Building a superpotential for a Coulomb potential with a Gaussian core, one function at a time

In the continuum in three dimensions, H = −½∇² + V(r) in atomic units, with V(r) = −1/r + 2e^(−0.25r²). Bound the lowest level E with ℓ = 0 and with ℓ = 1 by factorizing H. Errors are relative to the binding energy.

Bounds are rounded outwards (lower ones down, upper ones up). Errors come from the printed numbers, unless stated otherwise.

For ℓ = 0 and any φ(r), let A = d/dr − 1/r + φ. On reduced radial functions H = ½A†A + L, where L = V + ½(φ′ + 2φ/r − φ²), so E ≥ inf L (Barta), as A†A ≥ 0. If the solution of Au = 0 has a finite norm and energy, it gives the upper bound ⟨L⟩. Maximizing inf L is a convex problem. Of 27 candidate terms, each step adds the one that does best and can be rounded and proved in interval arithmetic, with near ties going to the shorter formula. A few of the others, picked by rank, are compared with it, using unrounded and uncertified optima. The tables give each step's bounds, L at a few radii, and the time to round and prove the lower bound. Errors are measured from the middle of the node count's interval.

1. Alone, 1/√r leaves an error of 67%. Using 1/r instead would make it 1.1 times as large, and using 1/(2 + r) instead would make it 1.2 times as large. With φ = 0.4/√r, L = 0.3/r^(3/2) − 1.08/r + 2e^(−0.25r²) ≥ −0.199, tightest at r ≈ 4.2. Here u = r exp(−0.8√r).
2. Adding r e^(−0.5r) removes 56% of the error. That gain would be 90% as large with e^(−0.2r), 29% with r/(4 + r²) and under 1% with 1/r. With φ = 1.7/√r − 1.3r e^(−0.5r), L = 1.275/r^(3/2) − 2.445/r − 1.95e^(−0.5r) + 2.21√r e^(−0.5r) + 0.325r e^(−0.5r) − 0.845r²e^(−r) + 2e^(−0.25r²) ≥ −0.154, tightest at r ≈ 3.9 and 11. Here u = r exp(−3.4√r − 5.2e^(−0.5r) − 2.6r e^(−0.5r)).
3. Adding r e^(−0.04r²) removes 68% of the error. That gain would be 66% as large with r/(25 + r²), 41% with 1/(10 + r) and under 1% with 1/r. With φ = 1.3/√r − 2.2r e^(−0.5r) + 0.256r e^(−0.04r²), L = 0.975/r^(3/2) − 1.845/r + 0.384e^(−0.04r²) − 0.3328√r e^(−0.04r²) − 0.01024r²e^(−0.04r²) − 3.3e^(−0.5r) + 2.86√r e^(−0.5r) + 0.55r e^(−0.5r) − 0.032768r²e^(−0.08r²) + 0.5632r²e^(−0.02r(25 + 2r)) − 2.42r²e^(−r) + 2e^(−0.25r²) ≥ −0.13, tightest at r ≈ 3.5 and 7.1.
4. Adding r e^(−0.25r²) removes 65% of the error. That gain would be 42% as large with r/√(400 + r²). With φ = 1.36/√r − 1.8r e^(−0.5r) + 0.1454r e^(−0.04r²) − 0.42r e^(−0.25r²), φ′ = −0.68/r^(3/2) + 0.9(r − 2)e^(−0.5r) + 0.005816(25 − 2r²)e^(−0.04r²) + 0.21(r² − 2)e^(−0.25r²) and L ≥ −0.1228, tightest at r ≈ 4.1 and 7.7.

A validated node count gives −0.118875 < E < −0.118874.
step | lower | error | upper | error | L(2) | L(4.2) | L(6.2) | L(8.8) | L(10) | time
1 | −0.199 | 67% | −0.063 | 47% | 0.302 | −0.198 | −0.155 | −0.111 | −0.099 | 10 ms
2 | −0.154 | 30% | 0.014 | 112% | 0.178 | −0.150 | −0.127 | −0.147 | −0.152 | 30 ms
3 | −0.13 | 9.4% | −0.1166 | 1.9% | 0.029 | −0.122 | −0.126 | −0.122 | −0.114 | 60 ms
4 | −0.1228 | 3.3% | −0.11828 | 0.50% | −0.0669 | −0.1227 | −0.1201 | −0.1213 | −0.1185 | 0.1 s

Refitting without one term multiplies the final unrounded error by ∞ (1/√r), 8.3 (r e^(−0.5r)), 2.9 (r e^(−0.04r²)) and 2.7 (r e^(−0.25r²)).

For ℓ = 1, L = V + ½(φ′ + 4φ/r − φ²).

1. Alone, 1/(20 + r) leaves an error of 40%. Using a constant instead would make it about the same, and using e^(−0.05r) instead would make it about the same. With φ = 10/(20 + r), L = −1/r + 20/(r(20 + r)) − 55/(20 + r)² + 2e^(−0.25r²) ≥ −0.1242, tightest at r ≈ 5.1. Here u = r² (20 + r)⁻¹⁰.
2. Adding r/(4 + r²) removes 72% of the error. That gain would be 95% as large with r e^(−0.5r). With φ = 22/(20 + r) − 3.43r/(4 + r²), L = −1/r + 44/(r(20 + r)) − 8.575/(4 + r²) − 253/(20 + r)² + 75.46r/((20 + r)(4 + r²)) − 2.45245r²/(4 + r²)² + 2e^(−0.25r²) ≥ −0.0988, tightest at r ≈ 4.6 and 12. Here u = r² (20 + r)⁻²² (4 + r²)^(1.715).
3. Adding r e^(−0.04r²) removes 60% of the error. That gain would be 80% as large with r/(25 + r²). With φ = 29/(20 + r) − 6.55r/(4 + r²) + 0.11r e^(−0.04r²), φ′ = −29/(20 + r)² + 6.55(2 + r)(r − 2)/(4 + r²)² + 0.0044(25 − 2r²)e^(−0.04r²) and L ≥ −0.0928, tightest at r ≈ 4.3, 6.6 and 17.

A validated node count gives −0.088848 < E < −0.088847.
step | lower | error | upper | error | L(3) | L(5) | L(7.4) | L(11) | L(20) | time
1 | −0.1242 | 40% | −0.0498 | 44% | 0.0634 | −0.1241 | −0.1098 | −0.0895 | −0.0594 | 20 ms
2 | −0.0988 | 11% | −0.0832 | 6.4% | 0.0038 | −0.0971 | −0.0931 | −0.0985 | −0.0870 | 40 ms
3 | −0.0928 | 4.4% | −0.08852 | 0.37% | −0.0561 | −0.0917 | −0.0921 | −0.0862 | −0.0913 | 70 ms

At step 3 the dual optimum (uncertified), the lowest-energy distribution that these terms can't rule out, puts probabilities 0.247, 0.493 and 0.260 at r ≈ 4.36, 6.65 and 17.0. Its ⟨r⟩ ≈ 8.78 and ⟨V⟩ ≈ −0.142 compare with the true 7.79 and −0.137.

These factorizations alone put the excitation energy between 0.0254 and 0.0343.